Three-spin clusters in a Heisenberg magnet on a graph of seven sites and ten bonds

Site i has spin sᵢ and spin vector Sᵢ (ħ = 1). Enclose the lowest eigenvalue E₀ of
  (a) H = 4S₁·S₂ + S₁·S₃ + S₂·S₃ + S₃·S₄ + S₃·S₅ + 2S₄·S₆ + 2S₄·S₇ + 2S₅·S₆ + 2S₅·S₇ + 4S₆·S₇, with all spins 1/2
  (b) H = S₁·S₂ + S₁·S₃ + S₂·S₃ + 4S₃·S₄ + 4S₃·S₅ + 4S₄·S₆ + 4S₄·S₇ + 4S₅·S₆ + 4S₅·S₇ + 2S₆·S₇, with all spins 1/2
  (c) H = S₁·S₂ + S₁·S₃ + 4S₂·S₃ + S₃·S₄ + 2S₃·S₅ + 2S₄·S₆ + 2S₄·S₇ + 2S₅·S₆ + 2S₅·S₇ + 4S₆·S₇, with all spins 1/2
  (d) H = 3S₁·S₂ + 2S₁·S₃ + 2S₂·S₃ + S₃·S₄ + S₃·S₅ + 3S₄·S₆ + 3S₄·S₇ + 2S₅·S₆ + 2S₅·S₇ + 3S₆·S₇, with all spins 1/2

Bounds are rounded outwards (lower ones down, upper ones up). Percentages come from the rounded numbers as printed.

(a) Giving each term its own lowest eigenvalue, E₀ ≥ −15. On the doublets of three spins ½, the swaps 2Sᵢ·Sⱼ + ½ act as reflections in mirrors 60° apart. So a cluster with couplings u, v, w has the levels −(u + v + w)/4 ± R/2, with R² = u² + v² + w² − uv − uw − vw, and a quartet at (u + v + w)/4. Split H into these parts:
  3S₁·S₂ ≥ −9/4
  S₁·S₂ + S₁·S₃ + S₂·S₃ has R² = 1 + 1 + 1 − 1 − 1 − 1 = 0, minimum −3/4
  S₃·S₄ + S₃·S₅ has R² = 1 + 1 − 1 = 1, minimum −1
  2S₄·S₆ + 2S₄·S₇ + 2S₆·S₇ has R² = 4 + 4 + 4 − 4 − 4 − 4 = 0, minimum −3/2
  2S₅·S₆ + 2S₅·S₇ + 2S₆·S₇ has R² = 0, minimum −3/2
The shared terms add up: 3 + 1 = 4 for S₁·S₂; 2 + 2 = 4 for S₆·S₇. So E₀ ≥ −7.

For an upper bound, take the state with
  S₄ + S₅ (spin 1) and S₃ coupled to spin 1/2 up, with scalar product −1 and ⟨S₃ᶻ⟩ = −1/6, ⟨S₄ᶻ⟩ = ⟨S₅ᶻ⟩ = 1/3
  the singlets S₁·S₂ = S₆·S₇ = −3/4
In a group of sites at its largest spin p, Sᵢ acts as sᵢ/p times the group's spin, and an inner bond gives sᵢsⱼ. The moments follow from a rule: if spins p and q are coupled to total spin S with Sᶻ = S, the first has the mean z component [S(S+1) + p(p+1) − q(q+1)]/(2S + 2). A bond between separate factors of the state gives ⟨Sᵢᶻ⟩⟨Sⱼᶻ⟩. This gives ⟨H⟩ = 4·(−3/4) − 1/2 − 1/2 + 4·(−3/4) = −7. The bounds meet, so E₀ = −7.

(b) Term by term, E₀ ≥ −87/4. Split H into these parts:
  S₁·S₂ + S₁·S₃ + S₂·S₃ has R² = 0, minimum −3/4
  4S₃·S₄ + 4S₃·S₅ has R² = 16 + 16 − 16 = 16, minimum −4
  2S₄·S₆ + 2S₅·S₆ has R² = 4 + 4 − 4 = 4, minimum −2
  2S₄·S₇ + 2S₅·S₇ has R² = 4, minimum −2
  2S₄·S₆ + 2S₄·S₇ has R² = 4, minimum −2
  2S₅·S₆ + 2S₅·S₇ + 2S₆·S₇ has R² = 0, minimum −3/2
Here 2 + 2 = 4 for S₄·S₆, S₅·S₆, S₄·S₇, S₅·S₇. So E₀ ≥ −49/4 = −12.25.

For an upper bound, take the state with
  S₃ + S₆ + S₇ (spin 3/2) and S₄ + S₅ (spin 1) coupled to spin 1/2 up, with scalar product −5/2 and ⟨S₃ᶻ⟩ = ⟨S₆ᶻ⟩ = ⟨S₇ᶻ⟩ = 5/18, ⟨S₄ᶻ⟩ = ⟨S₅ᶻ⟩ = −1/6
  the singlet S₁·S₂ = −3/4
This gives ⟨H⟩ = −3/4 + 4·(−5/12) + 4·(−5/12) + 4·(−5/12) + 4·(−5/12) + 4·(−5/12) + 4·(−5/12) + 2·(1/4) = −41/4 = −10.25.

Hence −12.25 ≤ E₀ ≤ −10.25, a gap of 20% of the trial energy's depth below the spectrum's mean (at 0). Numerically (uncertified) E₀ ≈ −10.2500, so the lower bound has all of the slack.

(c) Term by term, E₀ ≥ −63/4. Split H into these parts:
  S₁·S₂ + S₁·S₃ + S₂·S₃ has R² = 0, minimum −3/4
  S₂·S₃ + S₃·S₄ has R² = 1, minimum −1
  2S₂·S₃ + 2S₃·S₅ has R² = 4, minimum −2
  2S₄·S₆ + 2S₄·S₇ + 2S₆·S₇ has R² = 0, minimum −3/2
  2S₅·S₆ + 2S₅·S₇ + 2S₆·S₇ has R² = 0, minimum −3/2
Here 1 + 1 + 2 = 4 for S₂·S₃; 2 + 2 = 4 for S₆·S₇. So E₀ ≥ −27/4 = −6.75.

For an upper bound, take 2a − b, where a = (1,5)(2,3)(6,7), b = (1,2)(3,5)(6,7) are products of singlets (↑↓ − ↓↑)/√2, with the free spin up. Between two of them, Sᵢ·Sⱼ is −3/4 or 3/4 times the overlap if their bonds link i to j in an odd or even number of steps, and otherwise 0. So
  ⟨a|H|a⟩ = (3/4)(−4 − 4) = −6
  ⟨a|b⟩ = −1/2, ⟨a|H|b⟩ = (−3/8)(−1 + 1 − 4 − 2 − 4) = 15/4
  ⟨b|H|b⟩ = (3/4)(−1 − 2 − 4) = −21/4
and ⟨H⟩ = [4·(−6) − 4·(15/4) − 21/4]/[4 − 4·(−1/2) + 1] = −177/28 ≤ −6.3214.

Hence −6.75 ≤ E₀ ≤ −6.3214, a gap of 6.8% of the trial energy's depth below the spectrum's mean (at 0). Numerically E₀ ≈ −6.4208, so the lower bound has 77% of the slack.

(d) Term by term, E₀ ≥ −33/2. Split H into these parts:
  S₁·S₂ ≥ −3/4
  2S₁·S₂ + 2S₁·S₃ + 2S₂·S₃ has R² = 0, minimum −3/2
  S₃·S₄ + S₃·S₅ has R² = 1, minimum −1
  3S₄·S₆ + 3S₄·S₇ + S₆·S₇ has R² = 9 + 9 + 1 − 9 − 3 − 3 = 4, minimum −11/4
  2S₅·S₆ + 2S₅·S₇ + 2S₆·S₇ has R² = 0, minimum −3/2
Here 1 + 2 = 3 for S₁·S₂, S₆·S₇. So E₀ ≥ −15/2 = −7.5.

For an upper bound, take a + 2b − c − d, where a = (1,2)(4,6)(5,7), b = (1,2)(4,7)(5,6), c = (1,2)(3,5)(4,6), d = (1,2)(3,4)(5,7). So
  ⟨a|H|a⟩ = (3/4)(−3 − 3 − 2) = −6
  ⟨a|b⟩ = 1/2, ⟨a|H|b⟩ = (3/8)(−3 − 3 − 3 − 2 − 2 + 3) = −15/4
  ⟨a|c⟩ = −1/2, ⟨a|H|c⟩ = (−3/8)(−3 − 1 − 3 − 2) = 27/8
  ⟨a|d⟩ = −1/2, ⟨a|H|d⟩ = (−3/8)(−3 − 1 − 3 − 2) = 27/8
  ⟨b|H|b⟩ = (3/4)(−3 − 3 − 2) = −6
  ⟨b|c⟩ = −1/4, ⟨b|H|c⟩ = (−3/16)(−3 − 1 − 1 − 3 − 3 − 2 − 2 + 3) = 9/4
  ⟨b|d⟩ = −1/4, ⟨b|H|d⟩ = (−3/16)(−3 − 1 − 1 − 3 − 3 − 2 − 2 + 3) = 9/4
  ⟨c|H|c⟩ = (3/4)(−3 − 1 − 3) = −21/4
  ⟨c|d⟩ = 1/4, ⟨c|H|d⟩ = (3/16)(−3 − 1 − 1 − 3 − 3 − 2 − 2 + 3) = −9/4
  ⟨d|H|d⟩ = (3/4)(−3 − 1 − 2) = −9/2
and ⟨H⟩ = [−6 + 4·(−15/4) − 2·(27/8) − 2·(27/8) + 4·(−6) − 4·(9/4) − 4·(9/4) − 21/4 + 2·(−9/4) − 9/2]/[1 + 4·(1/2) − 2·(−1/2) − 2·(−1/2) + 4 − 4·(−1/4) − 4·(−1/4) + 1 + 2·(1/4) + 1] = −121/18 ≤ −6.7222.

Hence −7.5 ≤ E₀ ≤ −6.7222, a gap of 12% of the trial energy's depth below the spectrum's mean (at 0). Numerically E₀ ≈ −6.7338, so the lower bound has 99% of the slack.